A one-dimensional mixture of one Bose gas and one Fermi gas with contact repulsion

Spinless particles fill an infinite line, with ħ = 1, total density 1 and pair potentials λc δ(x − x′). We bound the ground-state energy per particle, E, at λ = 0.05, 0.1, 0.5 and 5.

Species | Density | Mass | c with A | c with B
A (boson) | 0.6 | 1 | 4 | 3
B (fermion) | 0.4 | 1 | 3 | –

Bounds on E and e(γ) are rounded outwards (lower ones down, upper ones up). Gaps come from the printed numbers.

A Lieb–Liniger gas of density n, inverse mass μ and coupling g has the energy density μn³e(γ)/2, with γ = g/(μn). Here e rises from γ at weak coupling to π²/3, and is enclosed from its integral equation, at the unrounded γ. The lowest state of any symmetry is bosonic, so this is a lower bound for any set of species that share μ and g. Split H into such pieces, where the μ's of those that hold a species add to at most its 1/mass, and the g's of those that hold a pair to at most its λc. The pieces' energies add to a lower bound. Like fermions never meet, so their coupling counts as ∞.

λ | Piece | n | μ | g | γ | e(γ) ≥ | Energy
0.05 | AB | 1 | 0.11 | 0.15 | 1.36 | 0.8053 | 0.04429
0.05 | A | 0.6 | 0.89 | 0.05 | 0.0936 | 0.08204 | 0.00789
0.05 | B | 0.4 | 0.89 | ∞ | ∞ | 3.289 | 0.09367
So E ≥ 0.1458.
0.1 | AB | 1 | 0.22 | 0.3 | 1.36 | 0.8053 | 0.0886
0.1 | A | 0.6 | 0.78 | 0.1 | 0.214 | 0.1747 | 0.0147
0.1 | B | 0.4 | 0.78 | ∞ | ∞ | 3.289 | 0.0821
So E ≥ 0.185.
0.5 | AB | 1 | 0.75 | 1.5 | 2.00 | 1.050 | 0.3938
0.5 | A | 0.6 | 0.25 | 0.5 | 3.33 | 1.435 | 0.0387
0.5 | B | 0.4 | 0.25 | ∞ | ∞ | 3.289 | 0.0263
So E ≥ 0.458.
5 | AB | 1 | 1 | 15 | 15.0 | 2.571 | 1.2855
So E ≥ 1.285. Unused coupling: AA 5.

From above, a group of species shares one Lieb–Liniger wavefunction, with μ averaged over its particles and g over its pairs. Groups that overlap are independent, and add the mean field λc n n′ for each two of their species. Separate domains divide the line; n is then the density inside one, and its energy is weighted by its share.

λ | Group | Domain (share) | n | μ | g | γ | e(γ) ≤ | Energy
0.05 | A | 1 (1) | 0.6 | 1 | 0.2 | 0.333 | 0.2589 | 0.02796
0.05 | B | 1 (1) | 0.4 | 1 | ∞ | ∞ | 3.290 | 0.10528
Mean field adds 0.03600, so E ≤ 0.1693.
0.1 | A | 1 (1) | 0.6 | 1 | 0.4 | 0.667 | 0.4641 | 0.0501
0.1 | B | 1 (1) | 0.4 | 1 | ∞ | ∞ | 3.290 | 0.1053
Mean field adds 0.0720, so E ≤ 0.228.
0.5 | A | 1 (1) | 0.6 | 1 | 2 | 3.33 | 1.436 | 0.1551
0.5 | B | 1 (1) | 0.4 | 1 | ∞ | ∞ | 3.290 | 0.1053
Mean field adds 0.3600, so E ≤ 0.621.
5 | A | 1 (0.58) | 30/29 | 1 | 20 | 19.3 | 2.708 | 0.8694
5 | B | 2 (0.42) | 20/21 | 1 | ∞ | ∞ | 3.290 | 0.5968
So E ≤ 1.467.

Method | λ = 0.05 | λ = 0.1 | λ = 0.5 | λ = 5
E ≥, pieces of one species (0.02 s per λ) | 0.1332 | 0.155 | 0.260 | 0.421
E ≥, pieces of up to two species (0.02 s) | 0.1458 | 0.185 | 0.458 | 1.285
E ≤, all independent | 0.1693 | 0.228 | 0.621 | 4.022
E ≤, one group | 1.6450 | 1.645 | 1.645 | 1.645
E ≤, all apart | 0.3142 | 0.412 | 0.808 | 1.467
E ≤, best grouping | 0.1693 | 0.228 | 0.621 | 1.467
best gap/upper bound | 14% | 19% | 26% | 12%